Raising a lower bound for paired electrons, a few operators at a time: two N–H σ bonds and one empty orbital of ammonia oxide with its N–O bond stretched to 2.70 Å

Ammonia oxide (H₃NO, SMILES [NH3+][O-]), with its N–O bond stretched from 1.35 to 2.70 Å. Bond lengths in Å: N–H3, N–H4 1.04. We keep 4 electrons in 5 localized RHF/6-31G orbitals, and freeze the other 14. Filled in the mean field: 1 = σ(N–H4), 2 = σ(N–H3). Empty: 3 = p(O), 4 = σ*(N–H3), 5 = σ*(N–H4).

We keep only the states in which every orbital is empty or holds a pair (seniority zero), so that each orbital is a pseudospin. Let b_p remove the pair from orbital p, and n_p = b_p†b_p. Operators on different orbitals commute, b_p b_p = 0 and b_p b_p† = 1 − n_p. Then H = Σ ε_p n_p + Σ_(p<q) [V_pq n_p n_q + K_pq (b_p†b_q + b_q†b_p)], where ε is the energy of a pair, V the repulsion of two pairs and K the exchange integral. It is defined by these rounded values, in millihartree, and any others are zero.
ε1 = −4167, ε2 = −4166, ε3 = −569, ε4 = −2304, ε5 = −2304
V12 = 1849, V13 = 764, V14 = 1759, V15 = 2322, V23 = 764, V24 = 2322, V25 = 1759, V34 = 740, V35 = 740, V45 = 1679
K12 = 25, K13 = 1, K14 = 21, K15 = 172, K23 = 1, K24 = 172, K25 = 21, K34 = 1, K35 = 1, K45 = 19

E₀ is the lowest energy of this H for 2 pairs. Leaving out states can only raise the energy, so a lower bound for this H is not one for the whole active space. ⟨H⟩ is linear in the moments, the expectation values of normal-ordered products. As H is real, we can take the state to be real, so that a product and its adjoint have the same moment. Minimizing ⟨H⟩ over all values of the moments that meet a chosen set of necessary conditions is a semidefinite program, and gives a lower bound (the moment or sum-of-squares hierarchy, or bootstrap).

The conditions that we impose are:
- Products of occupations have the moments of some probability distribution over determinants with 2 pairs. Any other moment has the box bounds ±0.5.
- The square O†O has ⟨O†O⟩ ≥ 0 for every real combination O of the operators in a chosen basis, so that their moment matrix ⟨A†B⟩ is positive semidefinite. The basis can hold products of b, b† and n on up to two orbitals. The matrix has a block for each change in the number of pairs: b (with nb), b† (with nb†), b†b (with 1, n and nn), bb and b†b†. A moment enters the program when it first appears in H or in a condition, so a larger basis can bring new unknowns. So we test a candidate on the known part of its matrix, leaving out the operators whose products with it are new moments.

This H is small enough to diagonalize, so we do that first. To make a trial state, we take the main kets of the exact lowest state, and optimize and round their amplitudes. This trial state, which we don't normalize, gives an upper bound. Its kets list the orbitals that hold a pair.
ψ = 500|1 2⟩ − 48|1 4⟩ − 48|2 5⟩ + 5|4 5⟩ − 4|2 4⟩ − 4|1 5⟩
Its energy is U ≈ −6517.305, and its correlation energy, counted from its first ket, is 33. The orbitals hold 1.98, 1.98, 0.00, 0.02 and 0.02 electrons. By the gap we mean U minus the lower bound, and by a gain or loss a rise or fall of the lower bound. We also use E₀ to judge our progress and decide when to stop.

We start with these operators in the basis:
Block b†: b1†, b2†, b3†, b4†, b5†
The bound is then −6534.43.

At each step we look for single operators or small groups that would rule out the current minimizer, and shortlist them, mainly by cheap estimates that use ψ. We try each candidate by solving again, and keep the one that raises the bound most per operator. Those that we show or work through are picked afterwards: the winner, and a sample that favours large gains and violations. Choices are made before rounding, and ties or very near ties are broken arbitrarily. Gains, losses and computed bounds follow from the rounded gaps, so a very small gain or loss shows as zero. Moments, matrix entries, weights and other diagnostics are each rounded from unrounded values, so they can disagree in the last digits, or show as zero when small. Numbers are computed in floating point unless they are called proved. Proved bounds are rounded outwards, and the windows between them come from the printed numbers, as do percentages. By the minimizer we mean the optimal moments, taken near their analytic centre if they aren't unique.

The dual solution is a certificate: it writes ⟨H⟩ as the bound plus nonnegative terms, such as weighted squares. A term's slack is its value in ψ, so the slacks add up to the gap and show where the bound, or ψ, falls short. In a tight certificate, an operator's square can therefore have a large weight only if the operator nearly annihilates ψ. A certificate's split into squares isn't unique, so squares that we quote in different places can come from different splits.

Step 1. The gap is 17.12. We try 22 candidates, and show 11.
Terms with most slack, taking at most one from each block: 29(0.5 + ⟨b4†b5⟩) has 14.3.
(a) The minimizer has ⟨b4†b5⟩ = −0.5 (0.00 in ψ; coefficient 38 in ⟨H⟩, counting every term with this moment), ⟨n4⟩ = 0.01, ⟨n5⟩ = 0.01 and ⟨n4n5⟩ = 0. For O = n4b5† + n5b4†,
⟨O†O⟩ = [⟨n4⟩ − ⟨n4n5⟩] + [⟨n5⟩ − ⟨n4n5⟩] + 2⟨b4†b5⟩ = 0.01 + 0.01 − 1.00 = −0.98, against 0.02 in ψ.
Adding n4b5† and n5b4† would bring in 6 new moments, and constrain ⟨b4†b5⟩, whose box-bound term has slack 14.3. They gain 14.90, and separately they gain 12.19 and 12.19.
(b) The minimizer has ⟨b3†b5⟩ = −0.50 (0.00 in ψ; coefficient 2 in ⟨H⟩), ⟨n3⟩ = 0 and ⟨n3n5⟩ = 0. For O = n3b5† + n5b3†,
⟨O†O⟩ = [⟨n3⟩ − ⟨n3n5⟩] + [⟨n5⟩ − ⟨n3n5⟩] + 2⟨b3†b5⟩ = 0.00 + 0.01 − 1.00 = −0.99, against 0.01 in ψ.
Adding n3b5† and n5b3† would bring in 6 new moments. They gain 0.88, and separately they gain 0.88 and 0.72. The new minimizer satisfies this square mainly by moving ⟨b3†b5⟩ from −0.50 to 0.
(c) The minimizer has ⟨b3†b4⟩ = −0.50 (0.00 in ψ; coefficient 2 in ⟨H⟩) and ⟨n3n4⟩ = 0. For O = n3b4† + n4b3†,
⟨O†O⟩ = [⟨n3⟩ − ⟨n3n4⟩] + [⟨n4⟩ − ⟨n3n4⟩] + 2⟨b3†b4⟩ = 0.00 + 0.01 − 1.00 = −0.99, against 0.01 in ψ.
Adding n3b4† and n4b3† would bring in 6 new moments. They gain 0.88, and separately they gain 0.88 and 0.72. The new minimizer satisfies this square mainly by moving ⟨b3†b4⟩ from −0.50 to 0.
Gains from other candidates: the constant, n4 and b4†b5 → 14.90; the constant and b4†b5 → 12.18; n4 and b4†b5 → 14.90; b3, b4 and b5 → 16.69; b4 and b5 → 14.90; n4b3† → 0.72; n5b4† → 12.19; n4b5† → 12.19.
We keep n5b4†. The new certificate has n5b4† in the square of n5b4† + 0.1 b5†, with weight 146, and its cross terms with n5b4† supply 30 of the coefficient 38 of ⟨b4†b5⟩ in ⟨H⟩.

Step 2. The gap is 4.93. We try 22 candidates, and show 11.
(a) The minimizer has ⟨b4†b5⟩ = −0.10 (0.00 in ψ; coefficient 38 in ⟨H⟩), ⟨n4⟩ = 0.01, ⟨n5⟩ = 0.01 and ⟨n4n5⟩ = 0. For O = n4b5† + n5b4†,
⟨O†O⟩ = [⟨n4⟩ − ⟨n4n5⟩] + [⟨n5⟩ − ⟨n4n5⟩] + 2⟨b4†b5⟩ = 0.010 + 0.010 − 0.200 = −0.180, against 0.021 in ψ.
Adding n4b5† would bring in the new moments ⟨n4b1†b5⟩, ⟨n4b2†b5⟩ and ⟨n4b3†b5⟩. It gains 2.71.
(b) The minimizer has ⟨b3†b4⟩ = −0.5 (0.00 in ψ; coefficient 2 in ⟨H⟩), ⟨n3⟩ = 0 and ⟨n3n4⟩ = 0. For O = n3b4† + n4b3†,
⟨O†O⟩ = [⟨n3⟩ − ⟨n3n4⟩] + [⟨n4⟩ − ⟨n3n4⟩] + 2⟨b3†b4⟩ = 0.00 + 0.01 − 1.00 = −0.99, against 0.01 in ψ.
Adding n3b4† and n4b3† would bring in 6 new moments. They gain 1.18, and separately they gain 0.89 and 1.11.
Gains from other candidates: n3 and b3†b4 → 0.90; b4†b3 and n4 → 0.90; b5†b3 and b5†b4 → 0.98; b3 and b4 → 0.90; b3, b4 and b5 → 4.50; n5b1 and n5b4 → 2.68; n4b3† → 1.11; n3b5† → 0.89; n3b5† and n5b3† → 0.89.
We keep n4b5†. The new certificate has n4b5† in the square of n5b4† + n4b5†, with weight 15, and its cross terms with n4b5† supply 30 of the coefficient 38 of ⟨b4†b5⟩ in ⟨H⟩.

In tables, O combines the new operators, and perhaps some already in the basis, so that its square has a negative average at the minimizer.

Step 3. The gap is 2.219. We try 22 candidates, and show 7.
Terms with most slack: 1.8(0.5 + ⟨b3†b5⟩) has 0.9; 1.8(0.5 + ⟨b3†b4⟩) has 0.9.
The off-diagonal moments that lower the minimizer's energy most, relative to ψ, are ⟨b3†b4⟩ = −0.5 (0.00 in ψ; coefficient 2 in ⟨H⟩), ⟨b3†b5⟩ = −0.5 (0.00 in ψ; coefficient 2 in ⟨H⟩), ⟨b4†b5⟩ = −0.009 (0.002 in ψ; coefficient 38 in ⟨H⟩) and ⟨b2†b4⟩ = −0.0955 (−0.0952 in ψ; coefficient 344 in ⟨H⟩).
The minimizer has ⟨b3†b4⟩ = −0.5 (0.00 in ψ; coefficient 2 in ⟨H⟩), ⟨b3†b5⟩ = −0.5 (0.00 in ψ; coefficient 2 in ⟨H⟩), ⟨n3⟩ = 0, ⟨n4⟩ = 0.01, ⟨n5⟩ = 0.01, ⟨n3n5⟩ = 0, ⟨n4n5⟩ = 0, ⟨b4†b5⟩ = −0.01 and ⟨n5b3†b4⟩ = 0. For O = b5†b3 + 0.7 b5†b4 + 0.7 n5,
⟨O†O⟩ = [⟨n3⟩ − ⟨n3n5⟩] + 0.49[⟨n4⟩ − ⟨n4n5⟩] + 0.49⟨n5⟩ + 1.4[⟨b3†b4⟩ − ⟨n5b3†b4⟩] + 1.4⟨b3†b5⟩ + 0.98⟨b4†b5⟩ = 0.00 + 0.00 + 0.00 − 0.70 − 0.70 − 0.01 = −1.41, against 0.01 in ψ.
Adding b5†b3, b5†b4 and n5 would constrain ⟨b3†b4⟩ and ⟨b3†b5⟩, whose box-bound terms have slack 0.89 + 0.89 = 1.78. They gain 1.613.
Other candidates:
add | O | ⟨O†O⟩ | in ψ | gain
b3, b4, b5 | b3 + 0.7 b4 + 0.7 b5 | −1.4 | 0.01 | 1.785
b3, b5 | b3 + b5 | −1.0 | 0.01 | 0.892
n3b4† | n3b4† + 0.4 b3† | −0.24 | 0.16 | 0.892
n3b4†, n4b3† | n3b4† + n4b3† | −1.0 | 0.01 | 0.892
n3b5† | n3b5† + 0.4 b3† | −0.24 | 0.16 | 0.892
n3b5†, n5b3† | n3b5† + n5b3† | −1.0 | 0.01 | 0.892
We keep n3b4†.

Step 4. The gap is 1.327. We try 22 candidates, and show 10.
(a) The minimizer has ⟨b3†b5⟩ = −0.5 (0.00 in ψ; coefficient 2 in ⟨H⟩), ⟨n3⟩ = 0, ⟨n5⟩ = 0.01 and ⟨n3n5⟩ = 0. For O = b5†b3 + n5,
⟨O†O⟩ = [⟨n3⟩ − ⟨n3n5⟩] + ⟨n5⟩ + 2⟨b3†b5⟩ = 0.00 + 0.01 − 1.00 = −0.99, against 0.01 in ψ.
Adding b5†b3 and n5 would constrain ⟨b3†b5⟩, whose box-bound term has slack 0.89. They gain 0.892.
(b) For O = n3b5† + 0.4 b3†,
⟨O†O⟩ = [⟨n3⟩ − ⟨n3n5⟩] + 0.16[1 − ⟨n3⟩] + 0.8⟨b3†b5⟩ = 0.00 + 0.16 − 0.40 = −0.24, against 0.16 in ψ.
Adding n3b5† would bring in the new moments ⟨n3b1†b5⟩ and ⟨n3b2†b5⟩, and constrain ⟨b3†b5⟩, whose box-bound term has slack 0.89. It gains 0.889.
(c) For O = n3b5† + n5b3†,
⟨O†O⟩ = [⟨n3⟩ − ⟨n3n5⟩] + [⟨n5⟩ − ⟨n3n5⟩] + 2⟨b3†b5⟩ = 0.00 + 0.01 − 1.00 = −0.99, against 0.01 in ψ.
Adding n3b5† and n5b3† would bring in 4 new moments, and constrain ⟨b3†b5⟩, whose box-bound term has slack 0.89. They gain 0.892, and separately they gain 0.889 and 0.721.
Gains from other candidates: the constant, n3 and b3†b5 → 0.892; the constant, b3†b5 and b5†b3 → 0.889; the constant and b5†b3 → 0.889; n3 and b3†b5 → 0.892; b4†b3 and b4†b5 → 0.721; b3 and b5 → 0.892; n5b3† → 0.721.
We keep n3b5†.

Step 5. The gap is 0.438. We try 22 candidates, and show 6.
Terms with most slack: the square of n3b5† − 0.73 n3b4† − 0.27 n5b4† − 0.27 n4b5† + … with weight 210 has 0.32.
The minimizer has ⟨b4†b5⟩ = −0.009 (0.002 in ψ; coefficient 38 in ⟨H⟩). For A = n5, B = b5†b4 and C = b5†b1,
⟨A†A⟩ = ⟨n5⟩ = 0.009
⟨A†B⟩ = ⟨b4†b5⟩ = −0.0094, ⟨B†B⟩ = ⟨n4⟩ − ⟨n4n5⟩ = 0.009
⟨A†C⟩ = ⟨b1†b5⟩ = −0.096, ⟨B†C⟩ = ⟨b1†b4⟩ − ⟨n5b1†b4⟩ = −0.010, ⟨C†C⟩ = ⟨n1⟩ − ⟨n1n5⟩ = 0.99
So O = A + 0.7B + 0.1C has ⟨O†O⟩ = −0.010, against 0.0056 in ψ.
Adding b5†b1, b5†b4 and n5 gains 0.282.
Other candidates:
add | O | ⟨O†O⟩ | in ψ | gain
b4†b2, n4, b4†b5 | n4 + 0.7 b4†b5 + 0.1 b4†b2 | −0.010 | 0.0056 | 0.282
b2, b4, b5 | b4 + 0.7 b5 + 0.1 b2 | −0.010 | 0.0056 | 0.282
n1b4† | (no short one found with round coefficients and a sizeable violation) | – | – | 0.111
n4b1† | n4b1† − 0.1 n5b4† + 0.01 b4† | −0.00018 | 0.00019 | 0.007
b1b5, b4b5 | b1b5 − b4b5 | −0.0016 | 0.00032 | 0.110
We keep n1b4†. To see why n1b4† and b4† go together, note that n1b4†|1 2⟩ = b4†|1 2⟩. So this ket of ψ is annihilated by n1b4† − b4†. Its square averages to 0.009 in ψ, against 1.0 for n1b4† alone. The new certificate has n1b4† in the square of b4† − n5b4† − 0.99 n1b4† + 0.5 b1† + …, with weight 288.

If a square averages to −v at the minimizer, forcing it up to zero should raise the bound by about kv²/2, where k is its stiffness. A new operator often gains more than that, since it allows other squares too. One extra solve gives the stiffness of every square: 1/k = gᵀ(∇²Φ)⁻¹g, where g is the gradient of that average with respect to the independent moments, and Φ = −μ Σ log det is the interior-point solver's barrier, summed over the blocks and scalar inequalities, at the central path's point with μ = gap/200. These estimates can be a poor guide, so we leave them out at steps where box bounds account for much of the gap, and out of a step's table, or its set of worked examples, if that has an estimate far above the gap.

Step 6. The gap is 0.327. We try 22 candidates, and show 10.
(a) The minimizer has ⟨n4b3†b5⟩ = −0.10 (0.00 in ψ; coefficient 0 in ⟨H⟩), ⟨n3⟩ = 0, ⟨n4⟩ = 0.01, ⟨n3n4⟩ = 0 and ⟨n3n5⟩ = 0. For O = n4b3† + n3b5†,
⟨O†O⟩ = [⟨n4⟩ − ⟨n3n4⟩] + [⟨n3⟩ − ⟨n3n5⟩] + 2⟨n4b3†b5⟩ = 0.010 + 0.000 − 0.200 = −0.190, against 0.009 in ψ.
Adding n4b3† would bring in the new moments ⟨n4b1†b3⟩ and ⟨n4b2†b3⟩, and give the enlarged matrix the lowest eigenvalue −0.18, whose eigenvector's square has stiffness 0.92, which suggests a gain of 0.015. It gains 0.014.
(b) The minimizer has ⟨n1b3†b4⟩ = −0.096 (0.00 in ψ; coefficient 0 in ⟨H⟩), ⟨n1⟩ = 0.991, ⟨n3⟩ = 0, ⟨n1n3⟩ = 0 and ⟨b3†b4⟩ = 0. For O = n3b4† + 0.7 n1b3† − 0.6 b3†,
⟨O†O⟩ = [⟨n3⟩ − ⟨n3n4⟩] + 0.49[⟨n1⟩ − ⟨n1n3⟩] + 0.36[1 − ⟨n3⟩] + 1.4⟨n1b3†b4⟩ − 1.2⟨b3†b4⟩ − 0.84[⟨n1⟩ − ⟨n1n3⟩] = 0.000 + 0.486 + 0.360 − 0.134 + 0.000 − 0.832 = −0.120, against 0.013 in ψ.
Adding n1b3† would bring in 4 new moments, and give eigenvalue −0.081 and stiffness 4.8, so we expect 0.016. It gains 0.011. The new minimizer satisfies this square mainly by moving ⟨n1b3†b4⟩ from −0.096 to −0.003.
(c) The minimizer has ⟨b4†b5⟩ = −0.009 (0.002 in ψ; coefficient 38 in ⟨H⟩). For A = b1†b4†, B = b1†b5† and C = b4†b5†,
⟨A†A⟩ = 1 − ⟨n1⟩ − ⟨n4⟩ + ⟨n1n4⟩ = 0.009
⟨A†B⟩ = ⟨b4†b5⟩ − ⟨n1b4†b5⟩ = −0.009, ⟨B†B⟩ = 1 − ⟨n1⟩ − ⟨n5⟩ + ⟨n1n5⟩ = 0
⟨A†C⟩ = ⟨b1†b5⟩ − ⟨n4b1†b5⟩ = −0.10, ⟨B†C⟩ = ⟨b1†b4⟩ − ⟨n5b1†b4⟩ = −0.01, ⟨C†C⟩ = 1 − ⟨n4⟩ − ⟨n5⟩ + ⟨n4n5⟩ = 0.98
So O = A + B + 0.1C has ⟨O†O⟩ = −0.021, against less than 0.0001 in ψ.
Adding b1†b4†, b1†b5† and b4†b5† would give eigenvalue −0.010 and stiffness 8300, so we expect 0.42, except that a gain can't exceed the gap. They gain 0.224.
Gains from other candidates: b1†b4 and b1†b5 → 0.083; b1, b4 and b5 → 0.172; b2, b4 and b5 → 0.173; n5b3 and n5b4 → 0.011; n1b5† → 0.165; n5b3† → 0.015; b3b5 and b4b5 → 0.011.
We keep n1b5†. Note that n1b5†|1 2⟩ = b5†|1 2⟩. So this ket of ψ is annihilated by n1b5† − b5†. Its square averages to less than 0.001 in ψ, against 1.0 for n1b5† alone. The new certificate has n1b5† in the square of b5† − 0.93 n1b5† + 0.72 b1† − 0.41 n3b5† + …, with weight 569.

Step 7. The gap is 0.162. We try 22 candidates, and show 9.
(a) The minimizer has ⟨n1b3†b4⟩ = 0.013 (0.000 in ψ; coefficient 0 in ⟨H⟩), ⟨n1⟩ = 0.991, ⟨n3⟩ = 0, ⟨n1n3⟩ = 0, ⟨n3n4⟩ = 0 and ⟨b3†b4⟩ = −0.003. For O = n3b4† + 0.6 b3† − 0.6 n1b3†,
⟨O†O⟩ = [⟨n3⟩ − ⟨n3n4⟩] + 0.36[1 − ⟨n3⟩] + 0.36[⟨n1⟩ − ⟨n1n3⟩] + 1.2⟨b3†b4⟩ − 1.2⟨n1b3†b4⟩ − 0.72[⟨n1⟩ − ⟨n1n3⟩] = 0.0000 + 0.3600 + 0.3568 − 0.0036 − 0.0156 − 0.7135 = −0.0159, against 0.0033 in ψ.
Adding n1b3† would bring in the new moments ⟨n1b2†b3⟩, ⟨n1n5b3†b4⟩ and ⟨n1n4b3†b5⟩, and give eigenvalue −0.011 and stiffness 2.2, so we expect less than 0.001. It gains 0.001. The new minimizer satisfies this square mainly by moving ⟨n1b3†b4⟩ from 0.013 to −0.002.
(b) The minimizer has ⟨n1b4†b5⟩ = −0.0003 (0.0008 in ψ; coefficient 0 in ⟨H⟩), ⟨n1n2⟩ = 0.98, ⟨n1n4⟩ = 0.0092, ⟨n1n5⟩ = 0, ⟨n1b2†b4⟩ = −0.094 and ⟨n1b2†b5⟩ = −0.010. For O = b1b5 + 0.9 b1b4 + 0.1 b1b2,
⟨O†O⟩ = ⟨n1n5⟩ + 0.81⟨n1n4⟩ + 0.01⟨n1n2⟩ + 1.8⟨n1b4†b5⟩ + 0.2⟨n1b2†b5⟩ + 0.18⟨n1b2†b4⟩ = 0.0000 + 0.0075 + 0.0098 − 0.0005 − 0.0020 − 0.0169 = −0.0021, against 0.00003 in ψ.
Adding b1b2, b1b4 and b1b5 would give eigenvalue −0.0012 and stiffness 98000, so we expect 0.071. They gain 0.073.
(c) For A = n4b1† and B = n1b4†,
⟨A†A⟩ = ⟨n4⟩ − ⟨n1n4⟩ = 0.00001
⟨A†B⟩ = ⟨b1†b4⟩ = −0.0102, ⟨B†B⟩ = ⟨n1⟩ − ⟨n1n4⟩ = 0.98
So O = A + 0.01B has ⟨O†O⟩ = −0.00010, against 0.00010 in ψ.
Adding n4b1† would bring in the new moments ⟨n4b1†b2⟩, ⟨n4b1†b3⟩ and ⟨n3n4b1†b5⟩, and give eigenvalue −0.00030 and stiffness 57000, so we expect 0.003. It gains 0.002.
Gains from other candidates: b1†b3 and b1†b4 → 0.000; n5b2† → 0.002; n4b3† → 0.002; n5b3† → 0.002; b3b5 and b4b5 → 0.000; b1†b4†, b1†b5† and b4†b5† → 0.073.
We keep b1b2, b1b4 and b1b5.

Step 8. The gap is 0.089. We try 23 candidates, and show 9.
(a) The minimizer has ⟨b1†b4⟩ = −0.0103 (−0.0079 in ψ; coefficient 42 in ⟨H⟩). For A = n4b1†, B = n4b5† and C = n1b4†,
⟨A†A⟩ = ⟨n4⟩ − ⟨n1n4⟩ = 0.00001
⟨A†B⟩ = ⟨n4b1†b5⟩ = −0.0009, ⟨B†B⟩ = ⟨n4⟩ − ⟨n4n5⟩ = 0.009
⟨A†C⟩ = ⟨b1†b4⟩ = −0.010, ⟨B†C⟩ = ⟨n1b4†b5⟩ = 0.00, ⟨C†C⟩ = ⟨n1⟩ − ⟨n1n4⟩ = 0.98
So O = A + 0.1B + 0.01C has ⟨O†O⟩ = −0.00018, against 0.000005 in ψ.
Adding n4b1† would bring in the new moments ⟨n4b1†b2⟩, ⟨n4b1†b3⟩ and ⟨n3n4b1†b5⟩, and give eigenvalue −0.00030 and stiffness 360000, so we expect 0.016. It gains 0.016.
(b) The minimizer has ⟨n5b3†b4⟩ = −0.016 (0.000 in ψ; coefficient 0 in ⟨H⟩), ⟨n3⟩ = 0, ⟨n5⟩ = 0.009, ⟨n3n4⟩ = 0 and ⟨n3n5⟩ = 0. For O = n3b4† + 0.8 n5b3†,
⟨O†O⟩ = [⟨n3⟩ − ⟨n3n4⟩] + 0.64[⟨n5⟩ − ⟨n3n5⟩] + 1.6⟨n5b3†b4⟩ = 0.000 + 0.006 − 0.026 = −0.020, against 0.0059 in ψ.
Adding n5b3† would bring in the new moments ⟨n5b1†b3⟩, ⟨n5b2†b3⟩ and ⟨n1n5b3†b4⟩, and give eigenvalue −0.017 and stiffness 0.68, so we expect less than 0.001. It gains 0.002. The new minimizer satisfies this square mainly by moving ⟨n5b3†b4⟩ from −0.016 to 0.
(c) The minimizer has ⟨b4†b5⟩ = 0.0004 (0.0015 in ψ; coefficient 38 in ⟨H⟩). For A = b1†b5†, B = b1†b4† and C = b4†b5†,
⟨A†A⟩ = 1 − ⟨n1⟩ − ⟨n5⟩ + ⟨n1n5⟩ = 0
⟨A†B⟩ = ⟨b4†b5⟩ − ⟨n1b4†b5⟩ = −0.0003, ⟨B†B⟩ = 1 − ⟨n1⟩ − ⟨n4⟩ + ⟨n1n4⟩ = 0.0092
⟨A†C⟩ = ⟨b1†b4⟩ − ⟨n5b1†b4⟩ = −0.010, ⟨B†C⟩ = ⟨b1†b5⟩ − ⟨n4b1†b5⟩ = −0.094, ⟨C†C⟩ = 1 − ⟨n4⟩ − ⟨n5⟩ + ⟨n4n5⟩ = 0.98
So O = A + 0.9B + 0.1C has ⟨O†O⟩ = −0.0022, against 0.00003 in ψ.
Adding b1†b4†, b1†b5† and b4†b5† would give eigenvalue −0.0012 and stiffness 100000, so we expect 0.072. They gain 0.073.
Gains from other candidates: b1†b3 and b1†b4 → 0.000; b3†b2, n3 and b3†b4 → 0.002; n1b3† → 0.000; n4b3† → 0.002; b1b3 → 0.001; b3b5 and b4b5 → 0.001.
We keep b1†b4†, b1†b5† and b4†b5†.

With 12 operators added, the bound is −6517.321 and the gap is 0.016. We stop here, because little is left to gain in this way.

Gains from completing one block: b†b → 0.010; b → 0.010; b† → 0.010; bb → 0.008; b†b† → 0.006.
Putting every allowed operator into the basis would leave a gap of 0.006.

For a proof in whole numbers, we take the conditions that we chose, and leave out operators or split blocks wherever that loses little. We then search for whole numbers near their sum-of-squares certificate for 40⟨H⟩, by lattice reduction and simulated annealing, having found nothing good enough for 20⟨H⟩. Each Gram matrix Z below is given by its lower triangle. It is positive semidefinite, since in Gaussian elimination every pivot is positive, and so Σ Z_AB ⟨A†B⟩ ≥ 0.

b1†: 70175
b2†: 1000 70144
b5†: 6738 840 15405
n1b5†: 0 −221 −14751 14748
n3b5†: 0 0 −8659 8648 12395
n3b4†: 0 0 −2181 2161 1981 10906
b4†: −603 6880 800 −801 2143 −5573 8193
n5b4†: 238 0 −1861 1878 −1523 5720 −7608 7799
n1b4†: 1205 −137 −660 769 −2161 5560 −7539 7612 7537
n4b5†: 142 0 151 −137 105 −420 574 −590 −573 60
b3†: 40 40 4 0 36 36 4 0 0 0 1
Pivots: 70175, 70130, 14750, 0.14, 6561, 7629, 3431, 15, 0.04, 14, 0.55

b1b5: 15106
b1b4: 1224 1318
b1b2: 221 137 15
Pivots: 15106, 1219, 0.13

b1†b5†: 7491
b1†b4†: 1837 1291
b4†b5†: 238 142 16
Pivots: 7491, 841, 0.12

Subtract the averages of all these from 40⟨H⟩. For example, these coefficients of 40⟨H⟩ split as follows:
⟨b1†b2⟩: 2000 = 2000 (b†)
⟨b1†b3⟩: 80 = 80 (b†)
⟨b1†b4⟩: 1680 = 1204 (b†) + 476 (b†b†)
⟨b1†b5⟩: 13760 = 13476 (b†) + 284 (b†b†)
⟨b2†b3⟩: 80 = 80 (b†)
⟨b2†b4⟩: 13760 = 13760 (b†)
⟨b2†b5⟩: 1680 = 1680 (b†)
⟨b3†b4⟩: 80 = 80 (b†)
⟨b4†b5⟩: 1520 = −2154 (b†) + 3674 (b†b†)
The part of the remainder that has only occupations is −172716 − 65428⟨n1⟩ − 96496⟨n2⟩ − 17596⟨n3⟩ − 83022⟨n4⟩ − 61831⟨n5⟩ + 73945⟨n1n2⟩ + 2144⟨n1n3⟩ + 60484⟨n1n4⟩ + 40305⟨n1n5⟩ + 30560⟨n2n3⟩ + 92880⟨n2n4⟩ + 70360⟨n2n5⟩ + 29150⟨n3n4⟩ + 13237⟨n3n5⟩ + 60089⟨n4n5⟩ + 11120⟨n1n3n4⟩ + 17296⟨n1n3n5⟩ + 14950⟨n1n4n5⟩ + 11650⟨n3n4n5⟩.
Its lowest values on determinants are −260695 on n1n2, −260683 on n2n5, −260682 on n1n4, −259670 on n1n5, −259354 on n2n4 and −257480 on n4n5.
Every other moment cancels.
So E₀ ≥ −260695/40. The computed bound was −6517.321, so this shorter proof gives up 0.054.

With the trial state, we have proved −6517.375 ≤ E₀ ≤ −6517.305, a window of 0.070, or 0.21% of ψ's correlation energy. Our earlier diagonalization gave E₀ ≈ −6517.311, so the lower bound is off by 0.064 and the upper by 0.006.